Choosing operators to bound the splitting between two spin states: one C=N bond and one unpaired electron of the methyleneamidogen radical with its C–N bond stretched to 1.85 Å

The methyleneamidogen radical (CH₂N, SMILES C=[N]), with its C–N bond stretched from 1.21 to 1.85 Å. It lies in the yz plane. We keep 5 electrons in 5 localized ROHF/6-31G orbitals of the doublet, and freeze the other 10. Filled in the mean field: 1 = σ(C–N), 2 = πx(C–N). Half filled: 3 = py(N). Empty: 4 = πx*(C–N), 5 = σ*(C–N).

Let a_p and b_p remove an up and a down electron from orbital p, and E_pq = a_p†a_q + b_p†b_q. Then H = Σ h_pq E_pq + ½ Σ (pq|rs) (E_pq E_rs − δ_qr E_ps) is defined by these rounded integrals, with h_pq = h_qp and (pq|rs) = (qp|rs) = (rs|pq). Any others are set to zero. That can drop small repulsion integrals, apart from their mean field, which we add to h. With that and the rounding, this H is only a model of the active space. Energies are in millihartree.
h11 = −2426, h22 = −2200, h33 = −2338, h44 = −1830, h55 = −2175, h15 = 249, h24 = 234
(11|11) = 589, (11|22) = 425, (11|33) = 422, (11|44) = 469, (11|55) = 534, (22|22) = 511, (22|33) = 528, (22|44) = 384, (22|55) = 503, (33|33) = 691, (33|44) = 346, (33|55) = 558, (44|44) = 513, (44|55) = 434, (55|55) = 618
(12|12) = 28, (13|13) = 15, (14|14) = 37, (15|15) = 155, (23|23) = 26, (24|24) = 121, (25|25) = 24, (34|34) = 8, (35|35) = 29, (45|45) = 24
(11|15) = 51, (11|24) = 18, (22|15) = −86, (22|24) = −109, (33|15) = −147, (33|24) = −149, (44|15) = 71, (44|24) = 60, (55|15) = −74, (55|24) = −75
(12|14) = 19, (12|25) = −9, (12|45) = 23, (13|35) = −19, (14|25) = 15, (14|45) = 21, (15|24) = 110, (23|34) = −14, (25|45) = −5

Let E₁ be the lowest energy of this finite-basis H for 5 electrons with total spin 1/2 (sector 1), and E₂ that for 5 electrons with total spin 3/2 (sector 2), in the same orbitals. To bound E₂ − E₁ we need both energies from both sides. ⟨H⟩ is linear in the moments γ_pq = ⟨E_pq⟩ and Γ(pq|rs) = ⟨E_pq E_rs⟩ − δ_qr γ_ps, the spin-free one- and two-electron reduced density matrices (RDMs). As H is real, we can take the state to be real, with γ_pq = γ_qp and Γ(pq|rs) = Γ(rs|pq) = Γ(qp|sr). Minimizing ⟨H⟩ over all values of the moments that meet a chosen set of necessary conditions is a semidefinite program, and gives a lower bound (the variational 2-RDM method, or bootstrap).

Our operators are the excitations E_pq, the triplet excitations M_pq = √6 b_p†a_q, the singlet pairs S_pq = b_q a_p + b_p a_q, the triplet pairs T_pq = √6 a_q a_p, the hole pairs S† and T†, and c_p = √2 a_p and c†. The square roots only clear fractions. Averaging a state over all directions of its spin leaves γ and Γ unchanged, so we always do so, for trial states too. Then γ and Γ determine the averages of our operators' products. Normal ordering gives
⟨E_pq†E_rs⟩ = δ_pr γ_qs + Γ(qp|rs)
⟨S_pq†S_rs⟩ = Γ(pr|qs) + Γ(ps|qr)
For holes, add 2δ_pq w_rs + 2δ_rs w_pq − δ_ps w_rq − δ_rq w_ps to each Γ(pq|rs), where w = δ − γ.

The N-representability conditions that we impose are:
- Sum rules, two for the number of electrons and one for the total spin: in sector 1, Σ γ_pp = 5, Σ_r Γ(pq|rr) = 4γ_pq and Σ Γ(pq|qp) = −4, and in sector 2, Σ γ_pp = 5, Σ_r Γ(pq|rr) = 4γ_pq and Σ Γ(pq|qp) = −10.
- Box bounds: 0 ≤ γ_pp ≤ 2, 0 ≤ Γ(pp|qq) ≤ 4, and any other γ is within ±1 and Γ within ±2.
- ⟨A†A⟩ ≥ 0 for each single operator A above.
- The square O†O has ⟨O†O⟩ ≥ 0 for every real combination O of the operators in a chosen basis, so that their moment matrix ⟨A†B⟩ is positive semidefinite. It has a block for each type of operator, and the constant 1 counts as type E. Complete blocks give the P (S, T), Q (S†, T†) and G (E, M) conditions.

This H is small enough to diagonalize, so we do that first. To make a trial state for each sector, we take the main kets of its exact lowest state, and optimize and round their amplitudes. Each trial state, which we don't normalize, gives an upper bound. In its kets, pq creates the singlet pair a_p†b_q† + a_q†b_p†, pp creates a_p†b_p†, and a lone p creates a_p†.
ψ₁ = 50|11 22 3⟩ + 23|11 24 3⟩ − 17|11 44 3⟩ + 15|11 23 4⟩ − 12|15 24 3⟩ − 9|15 22 3⟩ − 7|22 55 3⟩ − 5|14 25 3⟩ − 4|22 35 1⟩ + 4|44 55 3⟩ − 3|15 23 4⟩ + 3|15 44 3⟩ + 3|34 55 2⟩ − 2|24 35 1⟩
Its energy is U₁ ≈ −7117.117, and its correlation energy, counted from its first ket, is 130. The orbitals hold 1.85, 1.57, 1.00, 0.43 and 0.15 electrons.

ψ₂ = 50|11 2 3 4⟩ − 11|15 2 3 4⟩ − 8|55 2 3 4⟩ + 6|22 1 3 5⟩ − 5|34 1 2 5⟩ − 3|44 1 3 5⟩
Its energy is U₂ ≈ −7071.834, and its correlation energy, counted from the determinant of its most occupied natural orbitals, is 42. The orbitals hold 1.84, 1.01, 1.00, 0.99 and 0.16 electrons. We also solve each sector with complete blocks beforehand, and use those bounds and the exact energies to decide when to stop.

Each sector's gap is its U minus its lower bound, a gain is a rise of that bound, and the window on E₂ − E₁ is the sum of the two gaps. We use one basis for both sectors. We start with the operators that come nearest to annihilating ψ₁:
Block E: E14, E25, E35
Block S: S33, S35, S55
Block S†: S11†, S33†
Block T: T15, T45
Block T†: T12†, T15†
The bounds are then −12530 and −12559.

At each step we look for single operators or groups of up to three that would rule out either sector's minimizer, and shortlist them by cheap estimates that use the trial states. We try each candidate by solving both sectors again, and keep the one that narrows the window most per operator. Those that we show or work through are picked afterwards: the winner, the best for each sector alone, and a sample that favours the better ones. We give each with the lowest eigenvalue that its block would have at each sector's minimizer. It can gain only where that is negative. Choices are made before rounding, and ties or very near ties are broken arbitrarily. Gains, losses and computed bounds follow from the rounded gaps, so a very small gain or loss shows as zero. Moments, matrix entries, weights and other diagnostics are each rounded from unrounded values, so they can disagree in the last digits, or show as zero when small. Numbers are computed in floating point unless they are called proved. Proved bounds are rounded outwards, and their differences come from the printed numbers. By the minimizer we mean the optimal moments, taken near their analytic centre if they aren't unique.

The dual solution is a certificate: it writes ⟨H⟩ as the bound plus nonnegative terms, such as weighted squares. A term's slack is its value in ψ, so the slacks add up to the gap and show where the bound, or ψ, falls short. In a tight certificate, an operator's square can therefore have a large weight only if the operator nearly annihilates ψ. A certificate's split into squares isn't unique, so squares that we quote in different places can come from different splits.

Step 1. The gaps are 5413 and 5487. We try 21 candidates, and show 9.
Sector 2. Slack in each block or other part of the certificate, leaving out any that rounds to zero: box bounds 5374, single operators 107, E 3, S 1, S† 2.
Sector 2. Terms with most slack, taking at most one from each block: 237(2 + Γ(24|44)) has 473; 267(2 + Γ(15|44)) has 448; 220(2 + Γ(15|24)) has 440.
The minimizer in sector 1 has Γ(11|15) = −2 (−0.33 in ψ₁; coefficient 102 in ⟨H⟩, counting every term with this moment), γ15 = 0.5 (−0.29 in ψ₁; coefficient 498 in ⟨H⟩), γ11 = 2, γ55 = 0, Γ(11|11) = 2, Γ(11|55) = 0 and Γ(15|51) = 0. For O = S11† + S15†,
⟨O†O⟩ = [4 − 4γ11 + 2Γ(11|11)] + [2 − γ11 − γ55 + Γ(11|55) + Γ(15|51)] + 2[2Γ(11|15) − 2γ15] = 0.00 + 0.00 − 10.00 = −10.00, against 0.1 in ψ₁.
add | eigenvalue in sector 1 | in sector 2 | gain in sector 1 | in sector 2
E13 | −2.0 | −2.0 | 76 | 59
E15, E24, E42 | −3.5 | −3.9 | 1002 | 1005
E31 | −2.0 | −2.2 | 85 | 75
E41 | −2.0 | −2.3 | 115 | 105
S24 | −5.7 | −5.7 | 76 | 76
S15† | −6.4 | −6.4 | 513 | 513
S15†, S24† | −10 | −10 | 739 | 736
S22† | −5.7 | −5.7 | 108 | 108
S55† | −2.5 | −3.0 | 237 | 247
We keep S15†, which puts a singlet pair into σ(C–N) and σ*(C–N).

Step 2. The gaps are 4900 and 4974. We try 19 candidates, and show 5.
The minimizer in sector 2 has Γ(15|42) = −2 (0.00 in ψ₂; coefficient 220 in ⟨H⟩), Γ(15|24) = −2 (0.00 in ψ₂; coefficient 220 in ⟨H⟩), Γ(15|15) = −2 (−0.28 in ψ₂; coefficient 155 in ⟨H⟩), γ11 = 1.16, γ44 = 1, γ55 = 0.43, Γ(15|51) = −0.43 and Γ(24|42) = −1. For O = E15 + E24 + 0.9 E51,
⟨O†O⟩ = [γ55 + Γ(15|51)] + [γ44 + Γ(24|42)] + 0.81[γ11 + Γ(15|51)] + 2Γ(15|42) + 1.8Γ(15|15) + 1.8Γ(15|24) = 0.00 + 0.00 + 0.59 − 4.00 − 3.60 − 3.60 = −10.61, against 1.3 in ψ₂.
add | eigenvalue 1 | eigenvalue 2 | gain 1 | gain 2
E15, E24, E51 | −3.8 | −3.8 | 954 | 1043
S13 | −3.5 | −3.9 | 139 | 149
S24 | −5.3 | −5.5 | 70 | 71
S22† | −6.4 | −6.6 | 126 | 135
S24† | −6.1 | −6.0 | 226 | 223
We keep E15, E24 and E51.

Step 3. The gaps are 3946 and 3931. We try 23 candidates, and show 7.
Sector 2. Terms with most slack: 314(2 + Γ(15|44)) has 528; 237(2 + Γ(24|44)) has 473; 181(2 − Γ(24|33)) has 361.
Sector 2. The off-diagonal moments that lower the minimizer's energy most, relative to ψ₂, are Γ(15|33) = 2 (−0.32 in ψ₂; coefficient −294 in ⟨H⟩), Γ(24|33) = 2 (0.01 in ψ₂; coefficient −298 in ⟨H⟩), Γ(22|24) = 2 (0.01 in ψ₂; coefficient −218 in ⟨H⟩) and γ15 = −1 (−0.32 in ψ₂; coefficient 498 in ⟨H⟩).
The minimizer in sector 1 has Γ(24|44) = −2 (−0.15 in ψ₁; coefficient 120 in ⟨H⟩), Γ(15|44) = −2 (−0.16 in ψ₁; coefficient 142 in ⟨H⟩), Γ(15|24) = −1.69 (−0.31 in ψ₁; coefficient 220 in ⟨H⟩), γ11 = 1.39, γ44 = 1, Γ(15|51) = 0.61, Γ(24|42) = 1 and Γ(44|44) = 0. For O = E44 + 0.8 E24 + 0.8 E51,
⟨O†O⟩ = [γ44 + Γ(44|44)] + 0.64[γ44 + Γ(24|42)] + 0.64[γ11 + Γ(15|51)] + 1.6Γ(24|44) + 1.6Γ(15|44) + 1.28Γ(15|24) = 1.00 + 1.28 + 1.28 − 3.20 − 3.20 − 2.16 = −5.00, against 1.2 in ψ₁.
add | eigenvalue 1 | eigenvalue 2 | gain 1 | gain 2
E11 | −2.5 | −3.2 | 256 | 312
E11, E33 | −4.7 | −5.1 | 977 | 1034
E33, E44 | −5.4 | −5.4 | 1607 | 1642
E42 | −2.0 | −1.8 | 286 | 246
E44 | −3.0 | −3.0 | 1014 | 1013
S13 | −3.8 | −4.0 | 145 | 152
S24† | −5.1 | −5.8 | 188 | 197
We keep E44, which counts the electrons in πx*(C–N). The new certificate in sector 1 has E44 in the square of E24 + 0.76 E44 + 0.7 E15 + 0.7 E51, with weight 156.

Step 4. The gaps are 2932 and 2918. We try 23 candidates, and show 9.
Sector 1. Terms with most slack: 153(2 + Γ(11|24)) has 387; 181(2 − Γ(24|33)) has 311.
Sector 1. Off the diagonal, the energy is lowered most by Γ(15|33) = 2 (−0.29 in ψ₁; coefficient −294 in ⟨H⟩), Γ(24|33) = 2 (0.28 in ψ₁; coefficient −298 in ⟨H⟩) and γ15 = −1 (−0.29 in ψ₁; coefficient 498 in ⟨H⟩).
The minimizer in sector 1 has Γ(33|44) = 2 (0.43 in ψ₁), Γ(24|33) = 2 (0.28 in ψ₁; coefficient −298 in ⟨H⟩), γ33 = 1, γ44 = 1, Γ(24|42) = 1, Γ(24|44) = −0.76, Γ(33|33) = 0.15 and Γ(44|44) = 0. For O = E33 − 0.9 E44 − 0.7 E24,
⟨O†O⟩ = [γ33 + Γ(33|33)] + 0.81[γ44 + Γ(44|44)] + 0.49[γ44 + Γ(24|42)] − 1.8Γ(33|44) − 1.4Γ(24|33) + 1.26Γ(24|44) = 1.15 + 0.81 + 0.98 − 3.60 − 2.80 − 0.96 = −4.42, against 0.35 in ψ₁.
add | eigenvalue 1 | eigenvalue 2 | gain 1 | gain 2
E11, E33 | −5.4 | −5.3 | 916 | 996
E33 | −3.4 | −3.5 | 593 | 629
E52 | −2.6 | −2.7 | 99 | 102
M31, M35 | −7.0 | −6.7 | 203 | 217
S22, S44 | −10 | −10 | 321 | 366
S24 | −4.7 | −5.4 | 64 | 74
S22† | −6.1 | −6.1 | 117 | 134
S22†, S44†, S55† | −12 | −13 | 559 | 641
S24† | −5.2 | −5.8 | 187 | 197
We keep E33, which counts the electrons in py(N). To see why E44 and E33 go together, note that E44|11 2 3 4⟩ = E33|11 2 3 4⟩. So this ket of ψ₂ is annihilated by E44 − E33. Its square averages to 0.016 in ψ₂, against 1.0 for E44 alone. The new certificate in sector 2 has E33 in the square of E24 − 0.82 E33 + 0.6 E44 + 0.36 E15 + 0.36 E51, with weight 103, and its cross terms with E33 supply −122 of the coefficient −294 of Γ(15|33) in ⟨H⟩.

Step 5. The gaps are 2339 and 2289. We try 20 candidates, and show 6.
The minimizer in sector 2 has Γ(34|34) = −2 (0.00 in ψ₂; coefficient 8 in ⟨H⟩), γ33 = 1, γ44 = 1, Γ(33|33) = 0.12 and Γ(44|44) = 0. For O = S33† + S44†,
⟨O†O⟩ = [4 − 4γ33 + 2Γ(33|33)] + [4 − 4γ44 + 2Γ(44|44)] + 4Γ(34|34) = 0.24 + 0.00 − 8.00 = −7.76, against 0.05 in ψ₂.
add | eigenvalue 1 | eigenvalue 2 | gain 1 | gain 2
E11 | −2.6 | −3.0 | 323 | 367
E11, E42 | −4.6 | −4.9 | 731 | 680
E22 | −3.2 | −3.8 | 210 | 211
E42 | −2.1 | −2.6 | 300 | 271
S22, S24, S44 | −12 | −13 | 538 | 641
S44† | −6.1 | −6.9 | 164 | 173
We keep E11 and E42. Note that E33|11 22 3⟩ = 0.5 E11|11 22 3⟩. So this ket of ψ₁ is annihilated by E33 − 0.5 E11. Its square averages to 0.047 in ψ₁, against 1.0 for E33 alone. The new certificate in sector 1 has E11 in the square of E24 + 0.76 E15 + 0.65 E42 − 0.61 E33 + 0.44 E51 + 0.44 E11 + …, with weight 91, and its cross terms with E11 supply 95 of the coefficient 102 of Γ(11|15) in ⟨H⟩.

Step 6. The gaps are 1608 and 1609. We try 22 candidates, and show 6.
Sector 1. Terms with most slack: 123(2 − Γ(22|24)) has 192; 55(2 − Γ(24|55)) has 107; 46(2 + Γ(12|54)) has 92.
Sector 1. Off the diagonal, the energy is lowered most by Γ(15|22) = 2 (−0.41 in ψ₁; coefficient −172 in ⟨H⟩), Γ(22|24) = 2 (0.43 in ψ₁; coefficient −218 in ⟨H⟩) and Γ(24|55) = 2 (0.04 in ψ₁; coefficient −150 in ⟨H⟩).
The minimizer in sector 1 has Γ(12|45) = −2 (−0.14 in ψ₁; coefficient 46 in ⟨H⟩), Γ(14|45) = −2 (0.00 in ψ₁; coefficient 42 in ⟨H⟩), Γ(12|41) = −2 (−0.30 in ψ₁; coefficient 38 in ⟨H⟩), γ11 = 1.77, γ15 = −0.04, γ55 = 0.23, Γ(12|21) = −1.57, Γ(14|41) = −0.65 and Γ(45|54) = −0.23. For O = E21 + E45 + 0.8 E41,
⟨O†O⟩ = [γ11 + Γ(12|21)] + [γ55 + Γ(45|54)] + 0.64[γ11 + Γ(14|41)] + 2Γ(12|45) + 1.6Γ(12|41) + 1.6[γ15 + Γ(14|45)] = 0.20 + 0.00 + 0.72 − 4.00 − 3.20 − 3.26 = −9.54, against 0.3 in ψ₁.
add | eigenvalue 1 | eigenvalue 2 | gain 1 | gain 2
E12, E21, E45 | −6.9 | −6.8 | 498 | 520
E21, E41, E45 | −5.9 | −5.9 | 537 | 562
E22 | −4.1 | −4.3 | 338 | 331
S13 | −1.7 | −1.4 | 57 | 58
S24† | −5.2 | −5.7 | 216 | 208
S44† | −6.5 | −6.8 | 168 | 170
We keep E22, which counts the electrons in πx(C–N). Note that E22|11 22 3⟩ = E11|11 22 3⟩. So this ket of ψ₁ is annihilated by E22 − E11. Its square averages to 0.56 in ψ₁, against 2.9 for E22 alone. The new certificate in sector 1 has E22 in the square of E24 − 0.54 E33 + 0.48 E42 + 0.47 E11 − 0.45 E22 + …, with weight 81, and its cross terms with E22 supply −107 of the coefficient −218 of Γ(22|24) in ⟨H⟩.

Step 7. The gaps are 1270 and 1278. We try 21 candidates, and show 7.
Sector 2. Slack by part: box bounds 1215, single operators 22, E 34, S 4, S† 1, T 1, T† 1.
Sector 2. Terms with most slack: 46(2 + Γ(12|54)) has 92; 46(2 + Γ(12|45)) has 87; 42(2 + Γ(14|45)) has 86.
The minimizer in sector 1 has Γ(23|43) = 2 (0.00 in ψ₁; coefficient −28 in ⟨H⟩), γ22 = 1.52, γ33 = 1, γ44 = 0.48, Γ(22|44) = 0.48, Γ(24|42) = 0.48 and Γ(33|33) = 0.09. For O = S33† − 0.9 S24†,
⟨O†O⟩ = [4 − 4γ33 + 2Γ(33|33)] + 0.81[2 − γ22 − γ44 + Γ(22|44) + Γ(24|42)] − 3.6Γ(23|43) = 0.18 + 0.78 − 7.20 = −6.24, against 0.27 in ψ₁.
add | eigenvalue 1 | eigenvalue 2 | gain 1 | gain 2
E12, E21, E45 | −6.9 | −6.9 | 510 | 535
E12, E45, E54 | −6.9 | −7.0 | 499 | 523
E21 | −2.4 | −2.4 | 92 | 96
E54 | −2.5 | −2.5 | 90 | 91
M14, M25, M45 | −11 | −10 | 244 | 237
S24† | −5.5 | −5.8 | 213 | 209
S44† | −5.9 | −6.7 | 167 | 170
We keep S24†, which puts a singlet pair into πx(C–N) and πx*(C–N).

Step 8. The gaps are 1057 and 1069. We try 19 candidates, and show 8.
The minimizer in sector 1 has Γ(25|25) = −2 (0.00 in ψ₁; coefficient 24 in ⟨H⟩), Γ(45|45) = −2 (0.00 in ψ₁; coefficient 24 in ⟨H⟩), Γ(24|24) = −1.24 (−0.44 in ψ₁; coefficient 121 in ⟨H⟩), γ22 = 1.47, γ44 = 0.53, γ55 = 0.23, Γ(22|22) = 0.94, Γ(44|44) = 0 and Γ(55|55) = 0.01. For O = S22† + 0.9 S55† + 0.8 S44†,
⟨O†O⟩ = [4 − 4γ22 + 2Γ(22|22)] + 0.81[4 − 4γ55 + 2Γ(55|55)] + 0.64[4 − 4γ44 + 2Γ(44|44)] + 3.6Γ(25|25) + 3.2Γ(24|24) + 2.88Γ(45|45) = 0.00 + 2.51 + 1.20 − 7.20 − 3.97 − 5.76 = −13.22, against 3.4 in ψ₁.
add | eigenvalue 1 | eigenvalue 2 | gain 1 | gain 2
E12 | −2.4 | −2.5 | 82 | 93
E12, E54 | −4.7 | −4.7 | 268 | 279
E41 | −2.0 | −2.5 | 88 | 120
E52 | −2.1 | −2.5 | 69 | 98
E54 | −2.7 | −2.6 | 94 | 97
S22†, S44†, S55† | −11 | −11 | 461 | 494
S44† | −6.2 | −6.8 | 176 | 196
S55† | −3.1 | −3.4 | 32 | 48
We keep S44†, which puts a singlet pair into πx*(C–N). The new certificate in sector 2 has S44† in the square of S24† + 0.91 S44† + 0.56 S15† + 0.49 S11† + …, with weight 21, and its cross terms with S44† supply all of the coefficient 42 of Γ(14|54) in ⟨H⟩.

Step 9. The gaps are 881 and 873. We try 20 candidates, and show 7.
Sector 1. Slack by part: box bounds 786, single operators 42, E 37, S 2, S† 12, T 1, T† 1.
Sector 1. Terms with most slack: 46(2 + Γ(12|45)) has 86; 42(2 + Γ(14|45)) has 84.
Sector 2. Terms with most slack: 46(2 + Γ(12|45)) has 87; 42(2 + Γ(14|45)) has 86; 38(2 + Γ(12|41)) has 75.
Sector 2. Off the diagonal, the energy is lowered most by Γ(24|55) = 2 (0.01 in ψ₂; coefficient −150 in ⟨H⟩), Γ(15|55) = 1.12 (0.06 in ψ₂; coefficient −148 in ⟨H⟩) and Γ(15|24) = −0.52 (0.00 in ψ₂; coefficient 220 in ⟨H⟩).
The minimizer in sector 1 has Γ(23|23) = −2 (0.00 in ψ₁; coefficient 26 in ⟨H⟩), γ22 = 1.48, γ33 = 1, Γ(22|22) = 0.97 and Γ(33|33) = 0.08. For O = S22† + S33†,
⟨O†O⟩ = [4 − 4γ22 + 2Γ(22|22)] + [4 − 4γ33 + 2Γ(33|33)] + 4Γ(23|23) = 0.02 + 0.16 − 8.00 = −7.82, against 0.31 in ψ₁.
add | eigenvalue 1 | eigenvalue 2 | gain 1 | gain 2
E12 | −2.5 | −2.6 | 85 | 94
E21, E45, E52 | −5.8 | −6.0 | 270 | 300
S15, S22, S44 | −8.6 | −8.7 | 225 | 226
S22 | −4.8 | −5.5 | 91 | 99
S24 | −3.5 | −3.6 | 20 | 20
S22† | −7.4 | −6.9 | 165 | 153
S55† | −4.0 | −5.1 | 54 | 86
We keep S22†, which puts a singlet pair into πx(C–N). Note that S22†|11 44 3⟩ = S44†|11 22 3⟩. These kets have amplitudes −17 and 50 in ψ₁, so they cancel in S22† + 0.34 S44†. Its square averages to 0.0060 in ψ₁, against 0.31 for S22† alone. The new certificate in sector 1 has S22† in the square of S22† + 0.71 S44† + 0.67 S11† + 0.62 S33† + …, with weight 10, and its cross terms with S22† supply all of the coefficient 26 of Γ(23|23) in ⟨H⟩.

Step 10. The gaps are 716 and 720. We try 18 candidates, and show 8.
Sector 2. Slack by part: box bounds 605, single operators 32, E 72, S 5, S† 5, T† 1.
The minimizer in sector 2 has Γ(45|45) = −2 (0.00 in ψ₂; coefficient 24 in ⟨H⟩) and Γ(15|55) = 1.89 (0.06 in ψ₂; coefficient −148 in ⟨H⟩). For A = S55†, B = S44† and C = S15†,
⟨A†A⟩ = 4 − 4γ55 + 2Γ(55|55) = 1.94
⟨A†B⟩ = 2Γ(45|45) = −4, ⟨B†B⟩ = 4 − 4γ44 + 2Γ(44|44) = 0.46
⟨A†C⟩ = −2γ15 + 2Γ(15|55) = 3.43, ⟨B†C⟩ = 2Γ(14|54) = 0.57, ⟨C†C⟩ = 2 − γ11 − γ55 + Γ(11|55) + Γ(15|51) = 0.70
So O = A + 0.9B − 0.8C has ⟨O†O⟩ = −11, against 2.4 in ψ₂.
add | eigenvalue 1 | eigenvalue 2 | gain 1 | gain 2
1 | −0.63 | −0.69 | 77 | 68
E12 | −1.4 | −1.6 | 54 | 74
E12, E54 | −4.0 | −4.1 | 238 | 260
E41 | −1.3 | −1.6 | 43 | 52
E45, E54 | −4.2 | −4.1 | 155 | 167
M25, M45 | −5.5 | −4.9 | 58 | 46
S44 | −4.0 | −4.0 | 49 | 48
S55† | −6.0 | −6.8 | 120 | 145
We keep S55†, which puts a singlet pair into σ*(C–N).

Step 11. The gaps are 596 and 575. We try 19 candidates, and show 8.
Sector 1. Terms with most slack: 46(2 + Γ(12|45)) has 86; 42(2 + Γ(14|45)) has 84.
Sector 1. Off the diagonal, the energy is lowered most by Γ(24|55) = 2 (0.04 in ψ₁; coefficient −150 in ⟨H⟩), Γ(15|33) = 0.04 (−0.29 in ψ₁; coefficient −294 in ⟨H⟩) and Γ(12|45) = −2 (−0.14 in ψ₁; coefficient 46 in ⟨H⟩).
The minimizer in sector 2 has Γ(12|45) = −2 (−0.11 in ψ₂; coefficient 46 in ⟨H⟩), Γ(12|25) = 2 (0.16 in ψ₂; coefficient −18 in ⟨H⟩), Γ(25|54) = 2 (0.04 in ψ₂; coefficient −10 in ⟨H⟩), γ22 = 1.02, γ24 = −0.09, γ44 = 0.77, Γ(12|21) = −1.01, Γ(25|52) = −0.32 and Γ(45|54) = −0.36. For O = E12 − 0.9 E52 + 0.9 E54,
⟨O†O⟩ = [γ22 + Γ(12|21)] + 0.81[γ22 + Γ(25|52)] + 0.81[γ44 + Γ(45|54)] − 1.8Γ(12|25) + 1.8Γ(12|45) − 1.62[γ24 + Γ(25|54)] = 0.01 + 0.57 + 0.33 − 3.60 − 3.60 − 3.09 = −9.38, against 1.0 in ψ₂.
add | eigenvalue 1 | eigenvalue 2 | gain 1 | gain 2
E12, E45, E54 | −4.2 | −4.0 | 277 | 280
E12, E52, E54 | −4.2 | −4.3 | 339 | 364
E12, E54 | −3.8 | −3.9 | 251 | 255
E21, E45 | −3.9 | −3.8 | 149 | 144
E45 | −2.0 | −2.0 | 31 | 25
E54 | −2.0 | −1.9 | 90 | 88
M25, M45 | −5.8 | −5.2 | 53 | 44
T14† | −0.77 | −0.86 | 28 | 28
We keep E12 and E54. The new certificate in sector 2 has E54 in the square of E12 + 0.91 E14 + 0.72 E54 − 0.54 E25, with weight 32, and its cross terms with E54 supply all of the coefficient 46 of Γ(12|45) in ⟨H⟩.

Step 12. The gaps are 345 and 320. We try 20 candidates, and show 7.
Sector 2. Slack by part: box bounds 232, single operators 29, E 39, S 5, S† 15.
Sector 2. Terms with most slack: 38(2 − Γ(13|35)) has 66; 30(2 + Γ(14|25)) has 58; 28(2 − Γ(23|34)) has 55.
The minimizer in sector 1 has Γ(25|54) = 2 (0.02 in ψ₁; coefficient −10 in ⟨H⟩), Γ(12|25) = 2 (0.28 in ψ₁; coefficient −18 in ⟨H⟩), γ22 = 1.48, γ24 = 0.16, γ44 = 0.52, Γ(12|21) = −1.34, Γ(12|45) = −0.24, Γ(25|52) = −0.02 and Γ(45|54) = −0.10. For O = E52 − 0.9 E12 − 0.9 E54,
⟨O†O⟩ = [γ22 + Γ(25|52)] + 0.81[γ22 + Γ(12|21)] + 0.81[γ44 + Γ(45|54)] − 1.8Γ(12|25) − 1.8[γ24 + Γ(25|54)] + 1.62Γ(12|45) = 1.46 + 0.11 + 0.34 − 3.60 − 3.89 − 0.39 = −5.97, against 0.67 in ψ₁.
add | eigenvalue 1 | eigenvalue 2 | gain 1 | gain 2
1 | −0.42 | −0.33 | 51 | 29
E21 | −1.9 | −1.6 | 35 | 34
E31 | −1.8 | −1.7 | 67 | 66
E52 | −2.9 | −3.0 | 88 | 109
E55 | −2.6 | −1.9 | 51 | 29
T12 | −0.14 | −0.57 | 0 | 7
T14† | −1.0 | −0.47 | 30 | 9
We keep E52, which moves an electron from πx(C–N) to σ*(C–N). The new certificate in sector 2 has E52 in the square of E14 + 0.61 E52 − 0.6 E12 + 0.38 E25 + …, with weight 25, and its cross terms with E52 supply all of the coefficient 30 of Γ(14|25) in ⟨H⟩.

Step 13. The gaps are 256.5 and 211.4. We try 24 candidates, and show 8.
The minimizer in sector 1 has Γ(13|35) = 2 (0.28 in ψ₁; coefficient −38 in ⟨H⟩), Γ(11|33) = 1.84, Γ(13|31) = −1, Γ(15|33) = 0.07, Γ(33|55) = 0.16 and Γ(35|53) = −0.16. For O = S35 − 0.8 S13,
⟨O†O⟩ = [Γ(33|55) + Γ(35|53)] + 0.64[Γ(11|33) + Γ(13|31)] − 1.6[Γ(13|35) + Γ(15|33)] = 0.00 + 0.54 − 3.31 = −2.77, against 0.67 in ψ₁.
add | eigenvalue 1 | eigenvalue 2 | gain 1 | gain 2
E23, E43 | −1.7 | −1.9 | 51.2 | 53.0
E31 | −1.8 | −1.6 | 70.5 | 63.2
E45 | −1.2 | −0.73 | 15.4 | 9.4
E55 | −2.7 | −1.8 | 53.6 | 24.0
M25, M45 | −4.3 | −2.6 | 33.7 | 15.3
S11 | −0.23 | −0.22 | 2.3 | 9.1
S13 | −1.7 | −1.6 | 68.0 | 66.7
S22 | −0.20 | −0.15 | 1.1 | 0.7
We keep S13, which takes a singlet pair from σ(C–N) and py(N).

Step 14. The gaps are 188.5 and 144.7. We try 25 candidates, and show 7.
The minimizer in sector 1 has Γ(11|24) = −0.71 (0.53 in ψ₁; coefficient 36 in ⟨H⟩), γ11 = 1.85, γ22 = 1.51, γ24 = 0.16, γ44 = 0.49, Γ(11|11) = 1.85, Γ(24|24) = 0.06 and Γ(24|42) = 0.41. For O = E11 + 0.8 E24 + 0.4 E42 − 1.6,
⟨O†O⟩ = [γ11 + Γ(11|11)] + 0.64[γ44 + Γ(24|42)] + 0.16[γ22 + Γ(24|42)] + 2.56 + 2.4Γ(11|24) − 3.2γ11 + 0.64Γ(24|24) − 3.84γ24 = 7.14 (diagonal) − 8.20 (cross terms) = −1.06, against 0.70 in ψ₁.
add | eigenvalue 1 | eigenvalue 2 | gain 1 | gain 2
1 | −0.42 | −0.17 | 40.7 | 14.0
E21 | −0.42 | −0.075 | 5.4 | 0.6
E23, E43 | −1.8 | −1.9 | 52.6 | 55.4
E41 | −0.22 | −0.063 | 7.1 | 2.0
E55 | −2.6 | −0.95 | 40.7 | 14.0
S23†, S34† | −1.4 | −1.8 | 41.6 | 50.2
T25† | −0.52 | 0 | 6.5 | 0.0
We keep the constant.

Step 15. The gaps are 147.8 and 130.7. We try 20 candidates, and show 10.
Sector 2. Terms with most slack: 28(2 − Γ(23|34)) has 55; the square of E14 + 0.82 E12 + 0.7 E54 − 0.27 E25 + … with weight 37 has 17.
The minimizer in sector 1 has Γ(23|34) = 2 (0.26 in ψ₁; coefficient −28 in ⟨H⟩), γ22 = 1.64, γ24 = 0.34, γ44 = 0.36, Γ(23|32) = −1.00 and Γ(34|43) = −0.36. For O = E34 − 0.9 E32,
⟨O†O⟩ = [γ44 + Γ(34|43)] + 0.81[γ22 + Γ(23|32)] − 1.8[γ24 + Γ(23|34)] = 0.00 + 0.52 − 4.21 = −3.69, against 0.07 in ψ₁.
add | eigenvalue 1 | eigenvalue 2 | gain 1 | gain 2
E13 | −0.000003 | 0 | 0.0 | 0.0
E21 | −0.072 | −0.22 | 1.2 | 4.6
E23, E43 | −1.7 | −2.0 | 51.4 | 55.5
E32, E34 | −2.0 | −2.0 | 58.5 | 55.7
E45 | −1.0 | −0.84 | 22.0 | 17.9
S15 | −0.0012 | −0.022 | 0.0 | 0.6
S24 | −0.030 | −0.012 | 0.3 | 0.1
S23†, S34† | −1.7 | −2.0 | 52.6 | 55.8
T25 | 0 | −0.34 | 0.0 | 1.8
T14† | −0.030 | 0 | 0.1 | 0.0
We keep E32 and E34. Note that E34|11 24 3⟩ = E32|11 22 3⟩ and E34|11 23 4⟩ = E32|11 22 3⟩. In ψ₁, |11 24 3⟩, |11 23 4⟩ and |11 22 3⟩ have amplitudes 23, 15 and 50, so they cancel in E34 − 0.76 E32. Its square averages to 0.071 in ψ₁, against 0.52 for E34 alone. The new certificate in sector 1 has E32 in the square of E34 − 0.64 E32, with weight 22, and its cross terms with E32 supply all of the coefficient −28 of Γ(23|34) in ⟨H⟩.

Step 16. The gaps are 89.3 and 75.0. We try 25 candidates, and show 5.
Sector 2. Terms with most slack: the square of E14 + 0.82 E12 + 0.69 E54 − 0.2 E25 + … with weight 37 has 17; the square of S35 − 0.3 S13 with weight 64 has 10.
The minimizer in sector 1 has Γ(14|25) = −0.66 (−0.04 in ψ₁; coefficient 30 in ⟨H⟩) and Γ(15|24) = −0.53 (−0.31 in ψ₁; coefficient 220 in ⟨H⟩). For A = S12† and B = S45†,
⟨A†A⟩ = 2 − γ11 − γ22 + Γ(11|22) + Γ(12|21) = 0
⟨A†B⟩ = Γ(14|25) + Γ(15|24) = −1.19, ⟨B†B⟩ = 2 − γ44 − γ55 + Γ(44|55) + Γ(45|54) = 1.49
So O = A + 0.6B has ⟨O†O⟩ = −0.89, against 0.26 in ψ₁.
add | eigenvalue 1 | eigenvalue 2 | gain 1 | gain 2
E21 | −0.049 | −0.21 | 0.8 | 4.5
E45 | −1.1 | −0.87 | 23.0 | 17.7
M15, M42 | −0.73 | −0.27 | 15.9 | 3.9
S12†, S25†, S45† | −0.73 | −0.25 | 16.4 | 4.1
S12†, S45† | −0.66 | −0.16 | 14.9 | 3.7
We keep E45, which moves an electron from σ*(C–N) to πx*(C–N).

Step 17. The gaps are 66.3 and 57.3. We try 22 candidates, and show 6.
Sector 2. Off the diagonal, the energy is lowered most by γ15 = −0.39 (−0.32 in ψ₂; coefficient 498 in ⟨H⟩), Γ(15|15) = −0.42 (−0.28 in ψ₂; coefficient 155 in ⟨H⟩) and Γ(13|35) = 0.66 (0.26 in ψ₂; coefficient −38 in ⟨H⟩).
The minimizer in sector 2 has Γ(14|45) = −0.20 (0.06 in ψ₂; coefficient 42 in ⟨H⟩), Γ(45|54) = −0.17 (−0.04 in ψ₂; coefficient 24 in ⟨H⟩), γ11 = 1.82, γ15 = −0.39, γ55 = 0.18 and Γ(14|41) = −0.84. For O = E45 + 0.5 E41,
⟨O†O⟩ = [γ55 + Γ(45|54)] + 0.25[γ11 + Γ(14|41)] + [γ15 + Γ(14|45)] = 0.01 + 0.25 − 0.59 = −0.33, against 0.085 in ψ₂.
add | eigenvalue 1 | eigenvalue 2 | gain 1 | gain 2
E21 | −0.017 | −0.11 | 0.3 | 2.7
E41 | −0.32 | −0.32 | 10.4 | 12.6
E43 | −0.013 | −0.0038 | 0.2 | 0.1
S11 | −0.18 | −0.19 | 4.3 | 5.5
S24 | −0.037 | −0.15 | 0.5 | 0.8
S13†, S35† | −0.36 | −0.35 | 9.4 | 12.5
We keep E41, which moves an electron from σ(C–N) to πx*(C–N). The new certificate in sector 2 has E41 in the square of E45 + 0.66 E14 + 0.56 E12 + 0.47 E41 + …, with weight 36, and its cross terms with E41 supply 33 of the coefficient 42 of Γ(14|45) in ⟨H⟩.

Step 18. The gaps are 55.9 and 44.7. We try 22 candidates, and show 6.
Sector 1. Slack by part: box bounds 1, single operators 12, E 27, S 11, S† 2, T 1, T† 2.
Sector 1. Terms with most slack: the square of E15 + 0.67 E24 + 0.66 E44 − 0.6 + … with weight 179 has 10; the square of S35 − 0.43 S13 with weight 44 has 10; the square of S13† with weight 22 has 3.0.
The minimizer in sector 2 has Γ(13|35) = 0.62 (0.26 in ψ₂; coefficient −38 in ⟨H⟩). For A = S13† and B = S35†,
⟨A†A⟩ = 2 − γ11 − γ33 + Γ(11|33) + Γ(13|31) = 0
⟨A†B⟩ = −γ15 + Γ(13|35) + Γ(15|33) = 0.62, ⟨B†B⟩ = 2 − γ33 − γ55 + Γ(33|55) + Γ(35|53) = 0.90
So O = A − 0.5B has ⟨O†O⟩ = −0.40, against 0.070 in ψ₂.
add | eigenvalue 1 | eigenvalue 2 | gain 1 | gain 2
E13 | 0 | −0.0021 | 0.0 | 0.1
E13, E53 | −0.30 | −0.32 | 7.9 | 11.8
S22, S44 | −0.45 | −0.053 | 3.2 | 0.2
S24 | −0.024 | −0.051 | 0.2 | 0.2
S13†, S35† | −0.33 | −0.32 | 8.8 | 11.4
T14† | −0.026 | 0 | 0.2 | 0.0
We keep S13† and S35†.

With 24 operators added, the gaps are 47.1 and 33.3. We stop here to keep the program small. Complete blocks would leave 17.97 and 16.54.

The sum-of-squares certificate for the conditions that we chose, rounded to rational numbers and verified in exact arithmetic, proves E₁ ≥ −7164.3. These are some of its main squares:
weight | operator | slack
241 | E15 + 0.45 E44 + 0.42 E11 − 0.56 + … | 7.5
65 | E24 + 0.7 E44 − 0.5 E33 + 0.36 E42 + … | 4.1
38 | E12 + 0.47 E54 + 0.36 E45 − 0.3 E25 + … | 1.1
24 | E34 − 0.59 E32 | 2.5

The sum-of-squares certificate for the conditions that we chose, rounded to rational numbers and verified in exact arithmetic, proves E₂ ≥ −7105.2. These are some of its main squares:
weight | operator | slack
222 | E15 + 0.5 E44 + 0.47 E11 − 0.66 + … | 4.9
54 | E12 + 0.4 E54 + 0.32 E45 − 0.21 E25 + … | 5.9
47 | S13† − 0.4 S35† | 2.0
30 | S11† + 0.34 S55† + 0.24 S22† − 0.22 S15† + … | 1.7

With the trial states, we have proved −7164.3 ≤ E₁ ≤ −7117.1 and −7105.2 ≤ E₂ ≤ −7071.8, and so 11.9 ≤ E₂ − E₁ ≤ 92.5. In particular, sector 1 is the lower. This holds for this rounded H, and is not a bound for the real molecule. Our earlier diagonalization gave E₂ − E₁ ≈ 47.2.